Electron capture from C⁵⁺ (n = 2) into Al¹²⁺ (n = 4)

An electron in ℝ³ has H = −½Δ − 13/r_A − 6/r_B in atomic units, with A and B fixed R apart. In ξ = (r_A+r_B)/R and η = (r_B−r_A)/R, the level 5gσ of AlC¹⁸⁺ has axial angular momentum m = 0, no node in ξ and 4 nodes in η, and 6hσ has one more in η (the names are those of the united atom). How close do their energies E come for 7 ≤ R ≤ 10?

Bounds are rounded outwards (lower ones down, upper ones up). Percentages and the tables' bounds on the gap come from the printed numbers.

A's n = 4 parabolic state with n₁ = 0, n₂ = 3 has E ≈ −169/32 − 6/R − 108/(13R²) − 144/(13R³), and B's n = 2 state with n₂ = 1 has E ≈ −9/2 − 13/R − 13/(2R²) − 13/(6R³). To order 1/R these uncertified curves meet at 7/(25/32) = 8.96, and with all their terms at 8.53. Their combinations have 3 + 1 = 4 or 5 nodes in η.

With E = −2p²/R², 2r_Ar_B(H−E) is the sum of X = −∂(ξ²−1)∂ + p²(ξ²−1) − 19Rξ on ξ > 1 and Y = −∂(1−η²)∂ + p²(1−η²) − 7Rη on |η| < 1. Both levels use X's lowest eigenvalue α, with Y's fifth or sixth β. Those never coincide, so 5gσ and 6hσ can't cross. As α + β grows with p and vanishes at a level, the level is above a trial energy exactly when α + β > 0 there. On Laguerre and Legendre series, X and Y are diagonal plus a sum of squares. Dropping the squares beyond a cut gives exact floors under α and β, and zeroing the coefficients beyond it gives ceilings.
At R = 8.5043 and p = 14.88253, 5gσ has α ≤ −136.6179 and β ≤ 136.6177, so α + β ≤ −0.0002, and 6hσ has α ≥ −136.6180 and β ≥ 136.6182, so α + β ≥ 0.0002. In Y, 221.5(1−η²) − 59.53η crests at η = −0.13 with the value 225.5, 88.9 above 5gσ's β ≈ 136.6, so the electron has to tunnel from B to A.

At 8.5043, cuts at N Laguerre and L Legendre terms give:
N | L | 5gσ | 6hσ | apart by at least | time
2 | 15 | [−6.56, −6.12] | [−6.14, −6.00] | overlap | 7 ms
2 | 17 | [−6.196, −6.124] | [−6.135, −6.110] | overlap | 8 ms
2 | 19 | [−6.135, −6.124] | [−6.135, −6.124] | overlap | 9 ms
3 | 21 | [−6.12519, −6.12501] | [−6.12502, −6.12496] | overlap | 10 ms
3 | 24 | [−6.125042, −6.125028] | [−6.124993, −6.124980] | 0.000035 | 10 ms
4 | 24 | [−6.1250291, −6.1250287] | [−6.1249812, −6.1249808] | 0.0000475 | 10 ms

From 7 to 10 the two trade places. The last column has each one's probability (uncertified) of being on B's side of the crest in Y's potential.
R | 5gσ | 6hσ | gap ≤ | on B
7 | [−6.51, −6.50] | [−6.36, −6.35] | 0.16 | >0.99, <0.01
8.503 | [−6.12528, −6.12527] | [−6.12516, −6.12515] | 0.00013 | 0.96, 0.04
8.5038 | [−6.125119, −6.125118] | [−6.125053, −6.125052] | 6.7×10⁻⁵ | 0.84, 0.16
8.5043 | [−6.12502879, −6.12502878] | [−6.12498086, −6.12498085] | 4.80×10⁻⁵ | 0.53, 0.47
8.5048 | [−6.124956, −6.124955] | [−6.124894, −6.124893] | 6.3×10⁻⁵ | 0.18, 0.82
8.506 | [−6.12481, −6.12480] | [−6.12466, −6.12465] | 0.00016 | 0.03, 0.97
10 | [−5.98, −5.97] | [−5.87, −5.86] | 0.12 | <0.01, >0.99

A table says nothing between its rows, but the product RE falls as R grows, by the virial theorem. So on a stretch [x, y] the gap is at least (y × 6hσ's floor at y − x × 5gσ's ceiling at x)/y. For instance,
on [9.84, 10], (9.84×5.99 − 10×5.87)/10 ≥ 0.0241;
on [9.69, 9.84], (9.69×6.004 − 9.84×5.893)/9.84 ≥ 0.0194;
on [9.56, 9.69], (9.56×6.015 − 9.69×5.915)/9.69 ≥ 0.0193;
on [8.504322, 8.504347], (8.504322×6.125025 − 8.504347×6.124974)/8.504347 ≥ 3.29×10⁻⁵;
on [8.504297, 8.504322], (8.504297×6.125029 − 8.504322×6.124978)/8.504322 ≥ 3.29×10⁻⁵;
on [8.504272, 8.504297], (8.504272×6.125033 − 8.504297×6.124982)/8.504297 ≥ 3.29×10⁻⁵;
on [7.13, 7.28], (7.13×6.46 − 7.28×6.31)/7.28 ≥ 0.0168;
on [7, 7.13], (7×6.5 − 7.13×6.33)/7.13 ≥ 0.0514.
175 stretches prove a gap of at least 3.00×10⁻⁵, 252 stretches (3.4 s) prove 4.40×10⁻⁵, and 405 stretches (5.2 s) prove 4.70×10⁻⁵. So the least gap is in [4.70×10⁻⁵, 4.80×10⁻⁵], which fixes it to 2.1%; its top end is 0.0011% of C⁵⁺'s n = 2 binding energy.

The slopes of the two series differ by 7/R² − 3.62/R³ − 26.7/R⁴ = 0.0859 at R = 8.50. With that, Landau–Zener theory (no bound) gives even odds of capture in one passage at the radial speed π(4.80×10⁻⁵)²/(2 ln 2 × 0.0859) = 6.1×10⁻⁸.